Density-matrix bounds for H₂BAsH as it twists about B–As, (5e, 5o)

The model geometry is planar Cs, with these bond lengths in Å: B–As 2.02; B–H1 1.20; B–H2 1.20; As–H3 1.53. Angles: H1–B–As 118°, H2–B–As 123°, H3–As–B 96°. Dihedral: H1–B–As–H3 180°. From there the two halves turn rigidly about B–As, until the dihedral H1–B–As–H3 is θ = 180°, 160°, 140°, 125°, 110°, 100° and 90°. At each point H is the Coulomb Hamiltonian of 5 electrons in the 5 natural orbitals of a doublet CASSCF/cc-pVDZ solution, with 18 inner orbitals kept full. This finite model is defined by its integrals in double precision, and its lower bounds say nothing about the continuum.

Orbitals at 180° (main atomic weights; outer means beyond the valence shells):
1: σ(B–As); As 4s 68%, B 2p 14%
2: σ(B–As); As 4p 63%, B 2p 19%
3: π(B–As); As 4p 86%, B 2p 13%
4: σ*(B–As); As 4p 36%, B 2p 24%, non-valence 17%
5: partly outer

E(θ) is H's lowest doublet eigenvalue, in millihartree (mEh) from −2260.558 hartree. The correlation energy will mean its depth below Φ, the high-spin determinant of these orbitals with most weight in that state. How do the lower bounds hold up along this path, and what do they prove about its shape?

Energy bounds are rounded outwards (lower ones down, upper ones up). The gaps and percentages that follow come from the printed numbers, and are rounded up where marked ≤.

⟨H⟩ is linear in the one- and two-electron density matrices (the moments), so its minimum under conditions that every state obeys is a lower bound, here certified in interval arithmetic. The minimizing moments are called the optimum. With annihilators a, occupations n = a†a and their total N, ⟨B†B⟩ ≥ 0 for any linear combination B of monomials aa (D), a†a† (Q) or a†a (G). For aaa (T1) or a†aa (T2), the three-electron terms cancel in ⟨B†B + BB†⟩ ≥ 0. With S_z = S = 1/2, the sum rules are ⟨X(N↑ − 3)⟩ = ⟨X(N↓ − 2)⟩ = ⟨XS₊⟩ = 0 for X = 1 or a†a.

Full CI gives the trial state Ψ, which is numerically exact, so the gaps below are the lower bounds' own slack.
θ | natural occupations | weight of Φ | correlation energy | E ≤
180° | 1.99 1.97 1.00 0.03 0.02 | 0.97 | 27.9 | −27.440
160° | 1.99 1.97 1.00 0.03 0.02 | 0.97 | 27.7 | −27.082
140° | 1.99 1.97 1.00 0.03 0.02 | 0.97 | 27.0 | −25.632
125° | 1.99 1.97 1.00 0.03 0.01 | 0.98 | 26.1 | −23.696
110° | 1.99 1.97 1.00 0.03 0.01 | 0.98 | 25.0 | −21.575
100° | 1.99 1.97 1.00 0.03 0.01 | 0.98 | 24.5 | −20.575
90° | 1.99 1.97 1.00 0.03 0.01 | 0.98 | 24.4 | −20.216

Lower bounds, with each gap as a share of the correlation energy:
θ | DQ | DQG | DQG+T1 | DQG+T1+T2
180° | −71.8 (159%) | −29.67 (8.0%) | −27.652 (0.76%) | −27.443 (0.011%)
160° | −70.4 (156%) | −29.32 (8.1%) | −27.286 (0.74%) | −27.084 (≤ 0.0073%)
140° | −66.3 (151%) | −27.83 (8.1%) | −25.815 (0.68%) | −25.634 (≤ 0.0075%)
125° | −61.2 (144%) | −25.79 (8.0%) | −23.855 (0.61%) | −23.698 (≤ 0.0077%)
110° | −55.2 (135%) | −23.60 (8.1%) | −21.706 (0.52%) | −21.576 (≤ 0.0040%)
100° | −52.3 (129%) | −22.62 (8.3%) | −20.692 (0.48%) | −20.576 (≤ 0.0041%)
90° | −51.5 (128%) | −22.26 (8.4%) | −20.329 (0.46%) | −20.217 (≤ 0.0041%)
mean seconds | 0.06 | 0.1 | 0.2 | 1.2

Next is the DQG optimum, uncertified. An eigenvalue is the least value of a condition's mean square over B with coefficients of norm 1 (– if above −10⁻⁵).
θ | DQG gap | largest difference from Ψ's occupations | T1 eigenvalue | T2 eigenvalue | gap closed by T1
180° | 2.23 | 0.0036 | −0.0036 | −0.0060 | 90%
160° | 2.238 | 0.0034 | −0.0036 | −0.0059 | 91%
140° | 2.198 | 0.0033 | −0.0037 | −0.0060 | 92%
125° | 2.094 | 0.0032 | −0.0036 | −0.0060 | 92%
110° | 2.025 | 0.0029 | −0.0033 | −0.0057 | 94%
100° | 2.045 | 0.0027 | −0.0033 | −0.0057 | 94%
90° | 2.044 | 0.0026 | −0.0034 | −0.0056 | 94%

At 180°, Ψ has the leading weights |22100⟩ 0.974, |20120⟩ 0.0077, |21011⟩ 0.0057 (digits are occupations of that point's natural orbitals, in order). The DQG optimum violates T1, for example on orbitals 1, 2 [σ(B–As)], 3 [π(B–As)], 4 [σ*(B–As)] and 5 [partly outer]. Take B₁ = a₃↑a₂↓a₁↓, B₂ = a₄↓a₃↓a₂↑ and B₃ = a₅↑a₄↓a₁↓, with {B₁†, B₂} = 0 (braces are anticommutators).
rounded mean of | Ψ | DQG
{B₁†, B₁} = n₁↓n₂↓n₃↑ + (1−n₁↓)(1−n₂↓)(1−n₃↑) = 1 − n₁↓ − n₂↓ − n₃↑ + n₁↓n₂↓ + n₁↓n₃↑ + n₂↓n₃↑ | 0.9743 | 0.9726
{B₂†, B₂} = n₂↑n₃↓n₄↓ + (1−n₂↑)(1−n₃↓)(1−n₄↓) | 0.0065 | 0.0058
{B₃†, B₃} = n₁↓n₄↓n₅↑ + (1−n₁↓)(1−n₄↓)(1−n₅↑) | 0.0047 | 0.0033
{B₁†, B₃} = [n₁↓ + (1−n₁↓)]a†₂↓a†₃↑a₅↑a₄↓ = a†₂↓a†₃↑a₅↑a₄↓ | 0.0501 | 0.0556
{B₂†, B₃} = −[n₄↓ + (1−n₄↓)]a†₂↑a†₃↓a₅↑a₁↓ = −a†₂↑a†₃↓a₅↑a₁↓ | −0.0035 | −0.0046
For B = B₁ − 6B₂ − 11B₃, the last column gives ⟨B†B + BB†⟩ = 0.9726 + 36×0.0058 + 121×0.0033 − 22×0.0556 − 132×0.0046 = −0.2497, against 0.2128 in Ψ. Alone, this 3×3 block gives E ≥ −29.45, closing 9.9% of the gap.

That optimum also violates T2, for example on orbitals 1, 2 [σ(B–As)], 3 [π(B–As)] and 5 [partly outer]. Take B₁ = a†₅↑a₂↓a₁↓ and B₂ = a†₁↑a₃↓a₁↓.
rounded mean of | Ψ | DQG
{B₁†, B₁} = n₁↓n₂↓(1−n₅↑) + (1−n₁↓)(1−n₂↓)n₅↑ = n₅↑ + n₁↓n₂↓ − n₁↓n₅↑ − n₂↓n₅↑ | 0.9744 | 0.9745
{B₂†, B₂} = (1−n₁↑)n₁↓n₃↓ + n₁↑(1−n₁↓)(1−n₃↓) | 0.0017 | −0.0003
{B₁†, B₂} = [n₁↓ + (1−n₁↓)]a†₁↑a†₂↓a₅↑a₃↓ = a†₁↑a†₂↓a₅↑a₃↓ | −0.0318 | −0.0347
The last column's −0.0003 for B₂ is already impossible, and the cross term makes it worse. For B = B₁ + 17B₂, ⟨B†B + BB†⟩ = 0.9745 − 289×0.0003 − 34×0.0347 = −0.2920, against 0.3845 in Ψ. Alone, this 2×2 block gives E ≥ −29.54, closing 5.8% of the gap.

At 160°, where the DQG gap is largest in mEh, Ψ has the leading weights |22100⟩ 0.974, |20120⟩ 0.0080, |21011⟩ 0.0054. The DQG optimum violates T1, for example on orbitals 1, 2 [σ(B–As)], 3 [π(B–As)], 4 [σ*(B–As)] and 5 [partly outer]. Take B₁ = a₃↑a₂↓a₁↓, B₂ = a₄↓a₃↓a₂↑ and B₃ = a₅↑a₄↓a₁↓, with {B₁†, B₂} = 0.
rounded mean of | Ψ | DQG
{B₁†, B₁} = n₁↓n₂↓n₃↑ + (1−n₁↓)(1−n₂↓)(1−n₃↑) = 1 − n₁↓ − n₂↓ − n₃↑ + n₁↓n₂↓ + n₁↓n₃↑ + n₂↓n₃↑ | 0.9745 | 0.9731
{B₂†, B₂} = n₂↑n₃↓n₄↓ + (1−n₂↑)(1−n₃↓)(1−n₄↓) | 0.0063 | 0.0055
{B₃†, B₃} = n₁↓n₄↓n₅↑ + (1−n₁↓)(1−n₄↓)(1−n₅↑) | 0.0047 | 0.0033
{B₁†, B₃} = [n₁↓ + (1−n₁↓)]a†₂↓a†₃↑a₅↑a₄↓ = a†₂↓a†₃↑a₅↑a₄↓ | −0.0483 | −0.0542
{B₂†, B₃} = −[n₄↓ + (1−n₄↓)]a†₂↑a†₃↓a₅↑a₁↓ = −a†₂↑a†₃↓a₅↑a₁↓ | 0.0035 | 0.0044
For B = B₁ − 7B₂ + 12B₃, the last column gives ⟨B†B + BB†⟩ = 0.9731 + 49×0.0055 + 144×0.0033 − 24×0.0542 − 168×0.0044 = −0.3222, against 0.2128 in Ψ. Alone, this 3×3 block gives E ≥ −29.11, closing 9.4% of the gap.

That optimum also violates T2, for example on orbitals 1, 2 [σ(B–As)], 3 [π(B–As)] and 5 [partly outer]. Take B₁ = a†₅↑a₂↓a₁↓ and B₂ = a†₁↑a₃↓a₁↓.
rounded mean of | Ψ | DQG
{B₁†, B₁} = n₁↓n₂↓(1−n₅↑) + (1−n₁↓)(1−n₂↓)n₅↑ = n₅↑ + n₁↓n₂↓ − n₁↓n₅↑ − n₂↓n₅↑ | 0.9745 | 0.9751
{B₂†, B₂} = (1−n₁↑)n₁↓n₃↓ + n₁↑(1−n₁↓)(1−n₃↓) | 0.0017 | −0.0002
{B₁†, B₂} = [n₁↓ + (1−n₁↓)]a†₁↑a†₂↓a₅↑a₃↓ = a†₁↑a†₂↓a₅↑a₃↓ | 0.0307 | 0.0336
The last column's −0.0002 for B₂ is already impossible, and the cross term makes it worse. For B = B₁ − 18B₂, ⟨B†B + BB†⟩ = 0.9751 − 324×0.0002 − 36×0.0336 = −0.2993, against 0.4201 in Ψ. Alone, this 2×2 block gives E ≥ −29.20, closing 5.4% of the gap.

At 90°, Ψ has the leading weights |22100⟩ 0.978, |20120⟩ 0.0093, |21011⟩ 0.0032. The DQG optimum violates T1, for example on orbitals 1, 2 [σ(B–As)], 3 [As 4p], 4 [σ*(B–As)] and 5 [outer As d]. Take B₁ = a₅↑a₄↓a₃↓, B₂ = a₄↓a₂↑a₁↓ and B₃ = a₃↓a₃↑a₂↓, with {B₂†, B₃} = 0.
rounded mean of | Ψ | DQG
{B₁†, B₁} = n₃↓n₄↓n₅↑ + (1−n₃↓)(1−n₄↓)(1−n₅↑) = 1 − n₃↓ − n₄↓ − n₅↑ + n₃↓n₄↓ + n₃↓n₅↑ + n₄↓n₅↑ | 0.9792 | 0.9799
{B₂†, B₂} = n₁↓n₂↑n₄↓ + (1−n₁↓)(1−n₂↑)(1−n₄↓) | 0.0032 | 0.0029
{B₃†, B₃} = n₂↓n₃↑n₃↓ + (1−n₂↓)(1−n₃↑)(1−n₃↓) | 0.0033 | 0.0023
{B₁†, B₂} = −[n₄↓ + (1−n₄↓)]a†₃↓a†₅↑a₂↑a₁↓ = −a†₃↓a†₅↑a₂↑a₁↓ | −0.0440 | −0.0505
{B₁†, B₃} = [n₃↓ + (1−n₃↓)]a†₄↓a†₅↑a₃↑a₂↓ = a†₄↓a†₅↑a₃↑a₂↓ | −0.0331 | −0.0394
For B = B₁ + 9B₂ + 8B₃, the last column gives ⟨B†B + BB†⟩ = 0.9799 + 81×0.0029 + 64×0.0023 − 18×0.0505 − 16×0.0394 = −0.1774, against 0.1280 in Ψ. Alone, this 3×3 block, the better of two tried, gives E ≥ −22.138, closing 6.0% of the gap.

One point's lower bound and another's upper bound enclose E(90°) − E(180°), which the trial energies put at 7.224.
conditions | at least | at most | width over that
DQG | −22.26 − (−27.440) = 5.18 | −20.216 − (−29.67) = 9.454 | 59%
DQG+T1 | −20.329 − (−27.440) = 7.111 | −20.216 − (−27.652) = 7.436 | 4.5%
DQG+T1+T2 | −20.217 − (−27.440) = 7.223 | −20.216 − (−27.443) = 7.227 | 0.055%
DQG+T1 proves that 180° is the lowest of these points in this orbital space, whereas DQG cannot rule out 160° or 140°.